Ground-state conditions on ⟨X⟩ for the transverse-field Ising ferromagnet on a 1/4-depleted square lattice, J = (−0.4, −1), h = 0.8

Spins 1/2 with Pauli matrices X, Y, Z sit on an infinite square lattice with 1/4 of its sites removed. Its 2D cell has three sites (A1, A2, B), and A2(1,0) is A2 shifted by (1,0) cells. Each cell's four bonds form two symmetry classes:
class 1, J₁ = −0.4: A1–A2, A1–A2(1,0) (making chains)
class 2, J₂ = −1: A1–B(0,−1), A2–B (making three-site paths)
H = Σ J ZᵢZⱼ − h Σ Xᵢ counts each bond once, with h = 0.8. Bound x(A), the mean of ⟨X⟩ over the A sites, from both sides, for every periodic state that has the least energy per site, e.

Bounds and ranges are rounded outwards (lower ends down, upper ends up). Widths and percentages come from the printed numbers.

Let z₁, z₂ be the means of ⟨ZZ⟩ over each class and x(A), x(B) those of ⟨X⟩ over each letter's sites. Then e = −(4/15)z₁ − (2/3)z₂ − (8/15)x(A) − (4/15)x(B). A ground state is stationary, ⟨[H, O]⟩ = 0 for any local O. It is also stable, ⟨P†[H, P]⟩ ≥ 0, as no local operator P can lower its energy (Bratteli–Kishimoto–Robinson). Both conditions are linear in the state, so they survive averaging over symmetries.

Call A1 site 0 and its neighbours A2, A2(1,0), B(0,−1) sites 1 to 3. Then
  [H, Z₀]/2i = 0.8 Y₀
  [H, Y₀]/2i = −0.8 Z₀ + 0.4 X₀Z₁ + 0.4 X₀Z₂ + X₀Z₃
For P = aZ₀ + ibY₀, stability reads a²(0.8 x(A)) + 2ab(0.8) + b²(0.8 x(A) + 0.8 z₁ + z₂) ≥ 0 for all real a and b. So x(A) > 0 and, since |⟨ZZ⟩| ≤ 1, the determinant gives 0.8 x(A)² + 1.8 x(A) ≥ 0.8. That alone proves x(A) ≥ 0.380.
Stationarity of Y₀Z₁, with equivalent strings merged, is
  0.4 x(A) + 0.8 ⟨Y₀Y₁⟩ − 0.8 z₁ + 0.4 ⟨X₀Z₁Z₂⟩ + ⟨X₀Z₁Z₃⟩ = 0.

Any state bounds e from above. These repeat a unit along the given cell vectors, perhaps with commuting or disjoint gates on top, so that interval arithmetic can evaluate them on the infinite lattice.
optimized unit | repeated by | e ≤
three unentangled spins | (1,0) (0,1) | −1.1050
three spins with 4 commuting gates exp(−iθSᶻSᶻ), one a bond, in local axes | (1,0) (0,1) | −1.1117
one 12-site cluster | (2,2) (1,−1) | −1.1120
one 12-site cluster joined by two 4-site gates | (2,0) (0,2) | −1.1126

The matrix ⟨P†Q⟩ over any list of operators is positive semidefinite in every state. A ground state averaged over symmetries keeps its energy, so entries can be equated under translations and 4 point operations, and many vanish or coincide by spin symmetries and time reversal. Optimizing over the remaining entries, or moments, is a semidefinite program, whose dual certificate is verified in interval arithmetic. Lists are centred on A1 and B, with 1 included, and reach is the sum of an operator's sites' distances from the centre, in bonds. This positivity uses X, Y, Z to reach 3 (51+45); H's own bond strings to reach 5 (16+14); other Pauli strings on bonds to reach 3 (64+48); products of spins two steps apart to reach 2 (72+45). Stability uses X, Y, Z to reach 3 (51+45); bond strings to reach 1 (27+18). The equations come from those short products O of two listed operators whose commutator needs no new moment. Each row minimizes and maximizes x(A), and also e where no trial energy is assumed.
row | constraints | moments | equations | x(A) | width, of the possible 2 | e | seconds for x(A)
1 | positivity, and e at most the unentangled state's | 1180 | 0 | 0.351 to 0.638 | 14% | ≥ −1.1162 | 3
2 | positivity, and e at most the best trial state's | 1180 | 0 | 0.415 to 0.577 | 8.1% | ≥ −1.1162 | 3
3 | positivity and stationarity, with no trial state | 1180 | 77 | −0.794 to 0.794 | 79% | −1.1159 to 1.1159 | 3
4 | row 3, and stability for P on one site | 1180 | 77 | 0.440 to 0.794 | 18% | −1.1159 to −0.8505 | 4
5 | row 3, and stability for sums of one-site operators | 1230 | 102 | 0.450 to 0.793 | 17% | −1.1159 to −0.9104 | 5
6 | row 5, with bond strings in those sums | 1374 | 162 | 0.476 to 0.775 | 15% | −1.1158 to −1.0203 | 8
7 | row 6 without stationarity | 1374 | 0 | 0.471 to 0.787 | 16% | −1.1161 to −1.0057 | 7
8 | row 6, and e at most the best trial state's | 1374 | 162 | 0.476 to 0.518 | 2.1% | ≥ −1.1158 | 8
9 | row 8 with longer lists | 3370 | 314 | 0.476 to 0.500 | 1.2% | ≥ −1.1143 | 63

Row 9 takes X, Y, Z to reach 5 (123+117); three-spin products to reach 2 (81+27) for positivity and X, Y, Z to reach 4 (84+75) for stability. The trial energy alone (row 2) leaves a window of 0.162, stability and stationarity alone (row 6) leave 0.299, and together (row 8) they leave 0.042. With no wavefunction at all, the conditions prove e ≤ −1.0203, which is weaker than even the unentangled state.

The rows' certificates aren't printed. Row 9 gives the best lower bound on e, and a trial state the best upper one. So −1.1143 ≤ e ≤ −1.1126. Quantum Monte Carlo on 864 sites at temperature 1/10 gives an uncertified −1.1127 ± 0.0003.
The result is 0.476 ≤ x(A) ≤ 0.500, from row 9. The unentangled state has 0.440, which is ruled out, and the best trial state has 0.477. Row 8 also bounds other symmetry-averaged means:
mean | proved range
z₁ | 0.712 to 0.768
z₂ | 0.773 to 0.802
x(B) | 0.451 to 0.490
ZZ on A1–B (2 steps apart) | 0.706 to 0.767
ZZ on A1–A1(1,0) (2 steps apart) | 0.672 to 0.761
ZZ on A1–A1(0,1) (3 steps apart) | 0.696 to 0.760

At other fields, row 6 needs no trial state to give:
h | x(A) | e | width of e's range, relative to its lower end
0.2 | 0.111 to 0.461 | −0.9442 to −0.6025 | 36%
0.4 | 0.225 to 0.596 | −0.9769 to −0.7208 | 26%
0.6 | 0.345 to 0.694 | −1.0331 to −0.8634 | 16%
1 | 0.622 to 0.836 | −1.2286 to −1.1863 | 3.4%
1.2 | 0.778 to 0.880 | −1.3734 to −1.3595 | 1.0%
1.6 | 0.925 to 0.932 | −1.7233 to −1.7221 | 0.070%